A static Holstein distortion of the Hubbard model on the zigzag ladder at n = 1

Spin-½ electrons move on an infinite one-dimensional lattice with sites A and B in each cell. Each cell's bonds, with the far end's cell offset in brackets, are of two types:
  α (first neighbours): A–B, B–A(1), with t = 1
  β (second neighbours): A–A(1), B–B(1), with t = 0.5
Each site has four bonds.

  H = −Σ_bonds t T_ij + Σ_sites U d_i,

with T_ij = Σ_σ (c†_iσ c_jσ + h.c.), n_i = n_i↑ + n_i↓ and d_i = n_i↑ n_i↓. Here U = 6. There is n = 1 electron per site, and e is the ground-state energy per site. A static distortion adds u n_i to H on A, and subtracts it on B, at an elastic cost Ku² per site, with |u| ≤ 4. For which K does the minimum of Φ = e(u) + Ku² provably lie at u ≠ 0, and where?

Bounds on e, Φ and |u| are rounded outwards (lower ones down, upper ones up), and the limits on K down. Gaps come from the printed numbers.

Lower bounds come from Anderson's argument. In a symmetry-averaged state equivalent terms have equal means, so one cell of H − μ Σ n_i has the same mean as any cluster operator h with the same total coefficient for each type of term. That mean is at least the lowest level of h over all particle numbers. All sites are equivalent. At u ≠ 0 only the symmetries that keep the distortion count, so some types split. The coefficients are optimized on the sites A0 B0 A1 B1, and then on A0 B0 A1 B1 A2 B2 A3, there with T_ij and S_i·S_j allowed on further pairs (S_i the spin at i), in 2 s a point. Sites are named by position, so B1 is site B of cell 1. Upper bounds are from matrix-product states of bond dimension up to 56. The gap between the two is given relative to the energy 0.4267 that the undistorted trial state gains over uncorrelated sites, filled at random so as to minimize just the on-site terms. These have energy 0.

At u = 0, with sites numbered from 1 as listed, the coefficients on four sites, at μ = 3.64, round to
  h = −(T_12 + T_34)/2 − T_23 − (T_13 + T_24)/2 + 0.87(d_1 + d_4)/2 + 11.13(d_2 + d_3)/2 − 0.29(n_1 + n_4)/2 − 6.99(n_2 + n_3)/2.
With 0, 1, 2, … electrons the lowest levels are about 0.00, −4.71, −8.13, −8.262, −8.267, −8.04, −7.49, −5.63, −2.56. The proved minimum gives e ≥ [−8.2674 + 3.64 × 2]/2 = −0.4937. A separate certificate, not shown, has less rounded coefficients, and its own minimum over all particle numbers gives −0.4935.

At u = 2, the coefficients on four sites, at μ = 3.92, round to
  h = −0.47 T_12 − T_23 − 0.53 T_34 − 0.5 T_13 − 0.5 T_24 + 0.16 d_1 + 5.84 d_3 + 4.89 d_2 + 1.11 d_4 − 0.05 n_1 − 1.87 n_3 − 5.01 n_2 − 0.91 n_4.
The levels are about 0.00, −5.46, −8.51, −9.203, −9.223, −9.186, −8.68, −7.96, −3.68. The proved minimum gives e ≥ [−9.2226 + 3.92 × 2]/2 = −0.6913.

The table's other lower bounds, including all those on 7 sites, come from separate certificates that are not shown. Unless stated otherwise, what follows uses the better lower bound in each row.
u | lower bound, 4 sites | lower bound, 7 sites | upper bound | gap
0 | −0.4935 | −0.4386 | −0.4267 | 2.8%
0.25 | −0.4960 | −0.4409 | – | –
0.5 | −0.5035 | −0.4471 | −0.4344 | 3.0%
1 | −0.5354 | −0.4734 | −0.4591 | 3.4%
1.5 | −0.5949 | −0.5235 | −0.5056 | 4.2%
2 | −0.6913 | −0.6100 | −0.5848 | 5.9%
2.5 | −0.8367 | −0.7543 | −0.7331 | 5.0%
3 | −1.0425 | −0.9734 | −0.9629 | 2.5%
4 | −1.6413 | −1.6078 | – | –

The lattice distorts if some trial state has Φ below the lower bound at u = 0:
  u = 0.5: −0.4344 is too high
  u = 1: (−0.4386 + 0.4591)/1² proves it for K < 0.020
  u = 1.5: (−0.4386 + 0.5056)/1.5² proves it for K < 0.029
  u = 2: (−0.4386 + 0.5848)/2² proves it for K < 0.036
  u = 2.5: (−0.4386 + 0.7331)/2.5² proves it for K < 0.047
  u = 3: (−0.4386 + 0.9629)/3² proves it for K < 0.058
So u ≠ 0 for every K < 0.058. The bound from four sites would reach K < 0.052. If the trial energy at u = 0 were exact, the limit would be 0.059.

A symmetry reverses u, and e is concave in u since H is linear in it. So between grid points e lies above the chords of the lower bounds. At K = 0.047 the best trial state has Φ ≤ −0.9629 + 0.047 × 3² ≤ −0.5399.
range of u | slope of the chord | Φ is at least | verdict
0 to 0.25 | −0.0092 | −0.4391 | excluded
0.25 to 0.5 | −0.0248 | −0.4380 | excluded
0.5 to 1 | −0.0526 | −0.4356 | excluded
1 to 1.5 | −0.1002 | −0.4267 | excluded
1.5 to 2 | −0.173 | −0.4232 | excluded
2 to 2.5 | −0.2886 | −0.4606 | excluded
2.5 to 3 | −0.4382 | −0.5504 | possible
3 to 4 | −0.6344 | −0.8558 | possible
Solving for the crossings, and rounding outwards, leaves 2.93 ≤ |u| ≤ 4.

At K = 0.032, u = 3 gives Φ ≤ −0.6749, which leaves 2.95 ≤ |u| ≤ 4. At K = 0.09, u = 0 gives Φ ≤ −0.4267, which leaves |u| ≤ 0.47. At K = 0.3, u = 0 gives Φ ≤ −0.4267, which leaves |u| ≤ 0.22.